Conditions for an energy difference from 2-RDM bounds: two C–H σ bonds and one C–N π bond of formaldoxime with its C–H5 bond stretched to 2.15 Å

Formaldoxime (CH₃NO, SMILES C=NO), with its C–H5 bond stretched from 1.08 to 2.15 Å. Bond lengths in Å: C–N 1.26; C–H4 1.09. We keep 6 electrons in 6 localized RHF/cc-pVDZ orbitals, and freeze the other 18. Filled in the mean field: 1 = σ(C–H4), 2 = σ(C–H5), 3 = π(C–N). Empty: 4 = σ*(C–H5), 5 = π*(C–N), 6 = σ*(C–H4).

H = Σ h_pq E_pq + ½ Σ (pq|rs)(E_pq E_rs − δ_qr E_ps), where E_pq = a_p†a_q + b_p†b_q, and a and b annihilate up and down electrons. Our bounds are for this finite model, defined by these rounded integrals, with h_pq = h_qp, (pq|rs) = (qp|rs) = (rs|pq) and all others zero. Repulsion integrals under 10 were replaced by their mean field. All energies are in millihartree.
h11 = −2856, h22 = −2104, h33 = −2337, h44 = −2001, h55 = −2065, h66 = −1885, h12 = −39, h14 = −30, h16 = −272, h24 = −443, h26 = −18, h35 = −260, h46 = −16
(11|11) = 704, (11|22) = 334, (11|33) = 377, (11|44) = 361, (11|55) = 416, (11|66) = 638, (22|22) = 444, (22|33) = 301, (22|44) = 454, (22|55) = 317, (22|66) = 320, (33|33) = 517, (33|44) = 331, (33|55) = 510, (33|66) = 366, (44|44) = 495, (44|55) = 352, (44|66) = 348, (55|55) = 532, (55|66) = 399, (66|66) = 637
(12|12) = 24, (13|13) = 20, (14|14) = 25, (15|15) = 35, (16|16) = 146, (24|24) = 164, (25|25) = 13, (26|26) = 20, (34|34) = 10, (35|35) = 154, (36|36) = 11, (45|45) = 16, (46|46) = 20, (56|56) = 19
(11|12) = −28, (11|14) = −21, (11|16) = 31, (11|24) = 129, (11|26) = 41, (11|35) = 111, (22|12) = 30, (22|14) = 25, (22|16) = 55, (22|26) = −16, (22|35) = 59, (33|16) = 72, (33|24) = 104, (33|26) = −10, (33|35) = −43, (33|46) = −34, (44|12) = 28, (44|14) = 23, (44|16) = 75, (44|26) = −20, (44|35) = 65, (55|16) = 87, (55|24) = 116, (55|35) = −26, (55|46) = −30, (66|12) = −31, (66|14) = −20, (66|24) = 122, (66|26) = 40, (66|35) = 96, (66|46) = −12
(12|14) = 23, (12|16) = 27, (13|15) = 26, (13|36) = 12, (13|56) = 17, (14|16) = 13, (14|46) = 12, (15|25) = 12, (15|36) = 16, (15|45) = 11, (15|56) = 23, (16|24) = 41, (16|26) = −23, (16|35) = 36, (16|46) = −16, (23|25) = 10, (23|45) = 10, (24|26) = 10, (24|35) = 38, (24|46) = −22, (25|45) = 14, (26|46) = 13, (34|45) = 10, (36|56) = 14

Let Δ be the energy of the lowest doublet with 7 electrons less that of the lowest singlet with 6, which is the energy of attaching an electron within these orbitals. The difference of two lower bounds only estimates Δ. A rigorous window takes each lower bound against the other state's upper bound, so its width is the sum of the two gaps. Which conditions narrow it? The variational 2-RDM (two-electron reduced density matrix) lower bound, or bootstrap, is a semidefinite program. Its unknowns are the one- and two-body moments (expectation values), and it minimizes ⟨H⟩ under conditions that the true state meets. The moments that it finds, the minimizer, need not be those of any state. They can be taken real, and averaged over spin rotations and the changes of orbitals' signs that leave H unchanged. For an open shell, averaging over rotations makes the program smaller but the bound weaker. We start with the sum rules ⟨N⟩ = 6, ⟨E_pq N⟩ = 6⟨E_pq⟩ and ⟨S²⟩ = 0 for the singlet, or ⟨N⟩ = 7, ⟨E_pq N⟩ = 7⟨E_pq⟩ and ⟨S²⟩ = ¾ for the doublet, and with ⟨O†O⟩ ≥ 0 for every O that removes two electrons (the P condition), adds two (Q) or moves one (G). At each step we try further conditions, going on to larger ones, up to a limit, if none gains much. We shortlist them by their results, and from that list keep for both states the cheapest that narrows the window at least three quarters as much as the best. Where a cost differs between the states we give the larger.

For orbital 1, say, α1 = a1†a1, β1 = b1†b1, α1′ = 1 − α1, n1 = E11, m1 = 2 − n1, q1 = n1 − 1, S1 is its spin, and z1, s1 and d1 project on zero, single and double occupation. Numbers are computed in floating point unless they are called proved. Proved bounds are rounded outwards. Unproved energies and gains can be off by 1 in their last digit, as we round them so that they add up. Working uses the printed numbers, an expectation value given without working uses the unrounded moments, and a 0 may be a small number rounded.

The upper bounds come from trial states. Their main configurations are given as the number of electrons in each orbital, with their weights rounded down.
With 6 electrons, the lowest singlet eigenvector is at −9076.082, with 222000 85.7%, 202200 8.8%, 220020 3.4%, 022002 0.56%, 200220 0.37%, 202101 0.29%.
With 7 electrons, the lowest doublet eigenvector is at −8969.333, with 222100 88.4%, 222001 3.8%, 220120 2.6%, 221110 1.4%, 122101 0.73%, 212200 0.71%.
They put Δ at 106.749.

Step 1. P, Q and G leave gaps of 6.577 and 8.241. So the difference of the two lower bounds has an error of −1.664, and the window on Δ has width 14.818.

We look at the singlet. We show a few of the moments, rounded, in units of 10⁻⁴. We mostly pick ones that differ a lot from the trial state's, or that a test below depends on.
moment | meaning | trial state | minimizer
d5 | π*(C–N) doubly occupied | 389 | 444
m1m2 | holes in σ(C–H4) times holes in σ(C–H5) | 52 | 186
m1n5 | holes in σ(C–H4) times electrons in π*(C–N) | 50 | 214
n5n6 | electrons in π*(C–N) times electrons in σ*(C–H4) | 36 | 171
E61² | a pair from σ(C–H4) to σ*(C–H4) | −1609 | −1788
E23E54 | electrons from π(C–N) to σ(C–H5) and from σ*(C–H5) to π*(C–N) | −403 | −798
E52E43 | electrons from σ(C–H5) to π*(C–N) and from π(C–N) to σ*(C–H5) | 36 | −357
Against the trial state, the minimizer changes the terms of H that move no electrons by +8.40. Among the others, it saves most on moving two electrons from σ(C–H5) and π(C–N) to σ*(C–H5) and π*(C–N) (−2.78), then a pair from σ(C–H4) to σ*(C–H4) (−2.62), then a pair from π(C–N) to π*(C–N) (−1.94).
With K = n4 + n5 + n6 electrons excited, ⟨K(K − 1)⟩/⟨K⟩ would be 1 for double excitations alone. It is 1.14 in the trial state and 1.37 in the minimizer, whose excitations come in larger bunches.

To find the numbered tests, we scan thousands of simple inequalities at the minimizer, and pick a few that it breaks, favouring short ones with a large estimated gain.

Erdahl's T2 condition is ⟨O†O + OO†⟩ ≥ 0 for any sum O of products of a creator followed by two annihilators. The three-body terms cancel.
(1) This tests the amplitude for moving two electrons from π(C–N) and σ*(C–H5) to σ(C–H5) and π*(C–N) with the T2 operators u = b5†a3a5, v = b6†a1a5 and w = b4†a2a5, writing (u,v) for ⟨u†v + vu†⟩.
(u,u) = ⟨α3α5β5′ + α3′α5′β5⟩ = ⟨α5 − α3′α5 + α3′β5 − α5β5⟩ = 451 − 445 + 435 − 444 = −3, which is already impossible
(v,v) = ⟨α1α5β6′ + α1′α5′β6⟩ = ⟨α5 − α1′α5 + α1′β6 − α5β6⟩ = 451 − 51 + 102 − 45 = 457
(w,w) = ⟨α2β4′α5 + α2′β4α5′⟩ = ⟨α5 + α2′β4 − α2′α5 − β4α5⟩ = 451 + 972 − 80 − 87 = 1256
(u,v) = ⟨−a3†b6†b5a1⟩ = 78
(u,w) = ⟨−a2†b5†b4a3⟩ = 162
(v,w) = ⟨−a2†b6†b4a1⟩ = −34
For O = 11u − 2v − w, (O,O) = 121(−3) + 4(457) + 1256 − 44(78) − 22(162) + 4(−34) = −4411, which is impossible. The trial state gives 642.

We look at the doublet.
moment | meaning | trial state | minimizer
n5 | electrons in π*(C–N) | 813 | 1093
z3 | π(C–N) empty | 282 | 318
m3n5 | holes in π(C–N) times electrons in π*(C–N) | 1338 | 1617
S4·S5 | spin correlation of σ*(C–H5) and π*(C–N) | −58 | −137
E61² | a pair from σ(C–H4) to σ*(C–H4) | −1390 | −1598
Against the trial state, the minimizer changes the terms of H that move no electrons by +11.00. Among the others, it saves most on moving a pair from σ(C–H4) to σ*(C–H4) (−3.03), then two electrons from σ(C–H5) and π(C–N) to σ*(C–H5) and π*(C–N) (−2.96), then a pair from σ(C–H5) to σ*(C–H5) (−2.77).

(2) X = n5 − m3, the electrons in π(C–N) and π*(C–N) less 2, takes integer values, so X² ≥ X.
⟨X⟩ = ⟨n5 − m3⟩ = 1093 − 886 = 207
⟨X²⟩ = ⟨m3 + n5 + 2 z3 + 2 d5 − 2 m3n5⟩ = 886 + 1093 + 2(318) + 2(352) − 2(1617) = 85
⟨½X(X − 1)⟩ = ½(85) − ½(207) = −61, which is impossible. The trial state gives 19.6. Mixing in 61/80.6 ≈ 76% of the trial state would repair it, so alone it can close at most that much of the gap.

T1 is like T2, but for products of three annihilators.
(3) This tests the amplitude for moving two electrons from σ(C–H4) and σ*(C–H5) to π*(C–N) with the T1 operators u = a3a5b5, v = a1a3b4 and w = b1a3a4.
(u,u) = ⟨α3α5β5 + α3′α5′β5′⟩ = ⟨α3′ − α3′α5 − α3′β5 + α5β5⟩ = 443 − 441 − 367 + 352 = −13, which is already impossible
(v,v) = ⟨α1α3β4 + α1′α3′β4′⟩ = ⟨β4 + α1′α3′ − α1′β4 − α3′β4⟩ = 4794 + 33 − 91 − 253 = 4483
(w,w) = ⟨β1α3α4 + β1′α3′α4′⟩ = ⟨α4 + β1′α3′ − β1′α4 − α3′α4⟩ = 4794 + 41 − 91 − 217 = 4527
(u,v) = ⟨−a5†b5†b4a1⟩ = 225
(u,w) = ⟨a5†b5†b1a4⟩ = −225
(v,w) = ⟨−a1†b4†b1a4⟩ = 24
For O = 20u − v + w, (O,O) = 400(−13) + 4483 + 4527 − 40(225) + 40(−225) − 2(24) = −14238, which is impossible. The trial state gives 10579. So alone it can close at most 14238/24817 ≈ 57% of the gap.

T2′ extends T2 by letting each of its two squares add its own single annihilators, on any of the same orbitals, to O. Braces limit O to some orbitals. Three sets in braces give the orbitals for each of O's three factors. Doublet or quartet limits O to that spin. We can ask that a few orbitals have a positive reduced density matrix, with only the electron numbers and spins that the other orbitals can complete. Its higher moments are new unknowns, shared with any other condition on those orbitals.
A condition's cost is its number of Lagrange multipliers: one for an equation or inequality, and r(r + 1)/2 for each spin block with r rows, which makes 2034 for P, Q and G. Its gain is the rise in the bound when we add it and solve again.
To search for good orbitals for a type of condition, we estimate the gains of many choices for one state, solve with up to three of the most promising, and list the best for that state. Other candidates may just take the orbitals of a numbered test. In all we solve with 19 conditions, and list 11.
condition | cost | singlet's gain | doublet's gain | error | width
(1) alone | 1 | 0.631 | 0.000 | −2.295 | 14.187
(2) alone | 1 | 0.000 | 0.345 | −1.319 | 14.473
(3) alone | 1 | 0.000 | 0.272 | −1.392 | 14.546
density matrix of {3,5} | 15 | 0.030 | 0.345 | −1.349 | 14.443
quartet T1 on {1,3,4,5,6} | 55 | 0.172 | 0.159 | −1.677 | 14.487
T2′ on {3}†{6}{1,2,4} | 142 | 0.004 | 0.065 | −1.603 | 14.749
T2′ on {3,5}†{5}{2,4} | 146 | 0.599 | 0.000 | −2.263 | 14.219
T2 on {4,5,6}†{5}{1,2,3} | 216 | 0.940 | 0.000 | −2.604 | 13.878
T1 on {1,3,4,5} | 220 | 0.435 | 0.845 | −1.254 | 13.538
T2 on {1,2,3}†{1,4}{5,6} | 378 | 0.268 | 0.324 | −1.608 | 14.226
T1 on {3,5}{1,3,5,6}{1,4,5,6} | 510 | 1.490 | 1.873 | −1.281 | 11.455
We keep T1 on {3,5}{1,3,5,6}{1,4,5,6}, and the gaps become 5.087 and 6.368.

Step 2. The doublet has the larger gap. The unit is now 10⁻⁵.
moment | meaning | trial state | minimizer
n5 | electrons in π*(C–N) | 8127 | 10162
m1n6 | holes in σ(C–H4) times electrons in σ*(C–H4) | 3319 | 4046
S1·S4 | spin correlation of σ(C–H4) and σ*(C–H5) | 151 | 454
S4·S5 | spin correlation of σ*(C–H5) and π*(C–N) | −585 | −1417
E42² | a pair from σ(C–H5) to σ*(C–H5) | −783 | −2566

The negative eigenvalues of the whole T1 matrix, over spin orbitals, add up to −8097 in those units, with most weight on products of the orbitals 146 (12%), 244 (9%), 136 (9%) and 355 (9%). Those of T2 add up to −47536, led by 5†16 (3%), 3†35 (3%), 2†16 (3%) and 2†25 (3%).

(4) This tests the amplitude for moving an electron from σ*(C–H5) to σ*(C–H4) with the T1 operators u = a1b4a6, v = a1a6b6 and w = b1a4a6.
(u,u) = ⟨α1β4α6 + α1′β4′α6′⟩ = ⟨α1′ − α1′β4 − α1′α6 + β4α6⟩ = 1374 − 876 − 1234 + 734 = −2, which is already impossible
(v,v) = ⟨α1α6β6 + α1′α6′β6′⟩ = ⟨α1′ − α1′α6 − α1′β6 + α6β6⟩ = 1374 − 1234 − 789 + 812 = 163
(w,w) = ⟨β1α4α6 + β1′α4′α6′⟩ = ⟨β1′ − β1′α4 − β1′α6 + α4α6⟩ = 1374 − 876 − 789 + 708 = 417
(u,v) = ⟨b6†b4α1′ − b6†b4α6⟩ = 77 − (−159) = 236
(u,w) = ⟨−a1†b4†b1a4⟩ = 303
(v,w) = ⟨a1†b6†b1a4⟩ = 62
For O = 3u − 2v − w, (O,O) = 9(−2) + 4(163) + 417 − 12(236) − 6(303) + 4(62) = −3351, which is impossible. The trial state gives 2005.

(5) The spin of σ*(C–H5) can couple to σ(C–H4) only while that holds one electron, and S1·S4 is −¾ in a singlet and ¼ in a triplet. So S1·S4 ≤ ¼ s1.
⟨¼ s1 − S1·S4⟩ = ¼(1280) − 454 = −134, which is impossible. The trial state gives 195. So alone it can close at most 134/329 ≈ 41% of the gap.

We solve with 22 conditions, and list 10.
condition | cost | singlet's gain | doublet's gain | error | width
(5) alone | 1 | 0.000 | 0.048 | −1.233 | 11.407
quartet T1 on {1,2,3,4,6} | 55 | 0.108 | 0.100 | −1.289 | 11.247
density matrix of {1,4,6} | 105 | 0.243 | 0.533 | −0.991 | 10.679
T1 on {1,2}{1,4,6}{2,4,6} | 181 | 0.744 | 1.319 | −0.706 | 9.392
doublet T2 on {2,4,5,6}†{2,3}{3,5} | 406 | 0.524 | 0.020 | −1.785 | 10.911
density matrices of {1,2,4}, {1,2,6}, {1,4,6} and {3,4,5} | 420 | 0.752 | 1.597 | −0.436 | 9.106
T2 on {1,2,4,6}†{1,6}{4,6} | 484 | 0.151 | 0.554 | −0.878 | 10.750
density matrix of {1,2,4,6} | 860 | 1.683 | 2.593 | −0.371 | 7.179
T1 on {1,2,4,5,6} | 875 | 1.621 | 1.790 | −1.112 | 8.044
quartet T2 on {1,2,3,5,6} | 1275 | 1.071 | 0.315 | −2.037 | 10.069
We keep the density matrix of {1,2,4,6}, and the gaps become 3.404 and 3.775.

Step 3. The doublet has the larger gap. The unit is now 10⁻⁴.
moment | meaning | trial state | minimizer
m2n5 | holes in σ(C–H5) times electrons in π*(C–N) | 77 | 208
n5n6 | electrons in π*(C–N) times electrons in σ*(C–H4) | 68 | 187
S4·S5 | spin correlation of σ*(C–H5) and π*(C–N) | −58 | −101
E42E53 | electrons from σ(C–H5) to σ*(C–H5) and from π(C–N) to π*(C–N) | −861 | −1083
E51E63 | electrons from σ(C–H4) to π*(C–N) and from π(C–N) to σ*(C–H4) | −368 | −554

We solve with 16 conditions, and list 9.
condition | cost | singlet's gain | doublet's gain | error | width
T2 on {3,5}†{3,5}{1,2,4,6} | 664 | 0.730 | 0.329 | −0.772 | 6.120
density matrix of {2,3,4,5} | 860 | 0.984 | 0.735 | −0.620 | 5.460
density matrix of {1,3,4,5} | 860 | 0.368 | 0.904 | +0.165 | 5.907
doublet T2 on {1,2,3,4,5,6}†{3,5}{3,4,5} | 1176 | 0.600 | 0.414 | −0.557 | 6.165
T1 on {3,5}{1,2,3,4,5}{1,2,3,5,6} | 1217 | 1.408 | 1.000 | −0.779 | 4.771
density matrices of {1,3,4,5} and {2,3,4,5} | 1720 | 1.213 | 1.336 | −0.248 | 4.630
all of T1 | 2695 | 1.970 | 1.505 | −0.836 | 3.704
doublet T2 on {1,2,3,4,5}†{2,3,5}{2,3,4,5} | 2850 | 0.817 | 0.461 | −0.727 | 5.901
T2′ on {1,3,5,6} | 2928 | 0.179 | 0.095 | −0.455 | 6.905
We keep all of T1, and the gaps become 1.434 and 2.270. The window is narrower, but the two errors cancel less well than before.

Step 4. The doublet has the larger gap.
moment | meaning | trial state | minimizer
n5 | electrons in π*(C–N) | 813 | 900
m2n5 | holes in σ(C–H5) times electrons in π*(C–N) | 77 | 164
n5n6 | electrons in π*(C–N) times electrons in σ*(C–H4) | 68 | 159
E42² | a pair from σ(C–H5) to σ*(C–H5) | −78 | −134
E42E53 | electrons from σ(C–H5) to σ*(C–H5) and from π(C–N) to π*(C–N) | −861 | −1050

We solve with 7 conditions, and list 4.
condition | cost | singlet's gain | doublet's gain | error | width
density matrix of {1,3,4,5} | 860 | 0.084 | 0.506 | −0.414 | 3.114
T2′ on {1,2,3,4,5}†{3,5}{1,3,4,5} | 2810 | 0.024 | 0.188 | −0.672 | 3.492
T2 on {1,3,4,5,6}†{1,3,5}{3,4,5} | 2950 | 0.002 | 0.107 | −0.731 | 3.595
quartet T2 | 4095 | 0.279 | 0.476 | −0.639 | 2.949
We keep the density matrix of {1,3,4,5}, and the gaps become 1.350 and 1.764.

Step 5. The doublet has the larger gap.
moment | meaning | trial state | minimizer
n5 | electrons in π*(C–N) | 813 | 879
q4 | excess electrons in σ*(C–H5) | −267 | −313
n5n6 | electrons in π*(C–N) times electrons in σ*(C–H4) | 68 | 139
E42² | a pair from σ(C–H5) to σ*(C–H5) | −78 | −136
E42E53 | electrons from σ(C–H5) to σ*(C–H5) and from π(C–N) to π*(C–N) | −861 | −975

We solve with 7 conditions, and list 5.
condition | cost | singlet's gain | doublet's gain | error | width
quartet T1 | 210 | 0.000 | 0.000 | −0.414 | 3.114
density matrix of {1,4,5,6} | 860 | 0.151 | 0.368 | −0.197 | 2.595
doublet T2 on {2,3,4,5}†{2,3,5}{3,4,5} | 1596 | 0.000 | 0.006 | −0.408 | 3.108
T2′ on {1,2,4,6}†{3,5}{1,4,6} | 2130 | 0.007 | 0.055 | −0.366 | 3.052
T2′ on {2,3,4,5,6}†{1,2,3}{1,2,3,4,5} | 7938 | 0.724 | 0.260 | −0.878 | 2.130
We keep T2′ on {2,3,4,5,6}†{1,2,3}{1,2,3,4,5}, and the gaps become 0.626 and 1.504. The window is narrower, but the two errors cancel less well than before.

In one more step we find no promising test that differs much from the earlier ones. We solve with 7 conditions, but the one that we would keep narrows the window by only 10%. We stop without it.

For comparison, P, Q and G would leave 1.651 and 2.881 with all of T1 at a cost of 2695, or 0.196 and 0.254 with all of T2′ at a cost of 30201.

For the member of the multiplet with Sz = S, which S₊ annihilates, instead of the average over rotations, P, Q and G alone would cost 5772 and leave an energy gap of 4.409 for the doublet.

For the conditions that we kept, the Lagrange multipliers write H as a constant plus terms with nonnegative expectation values (a sum-of-squares certificate, too long to print). Rounding them and the trial states, checking in exact arithmetic and rounding the result outwards proves −9076.710 ≤ E(singlet) ≤ −9076.082 and −8970.838 ≤ E(doublet) ≤ −8969.333.
So 105.244 ≤ Δ ≤ 107.377.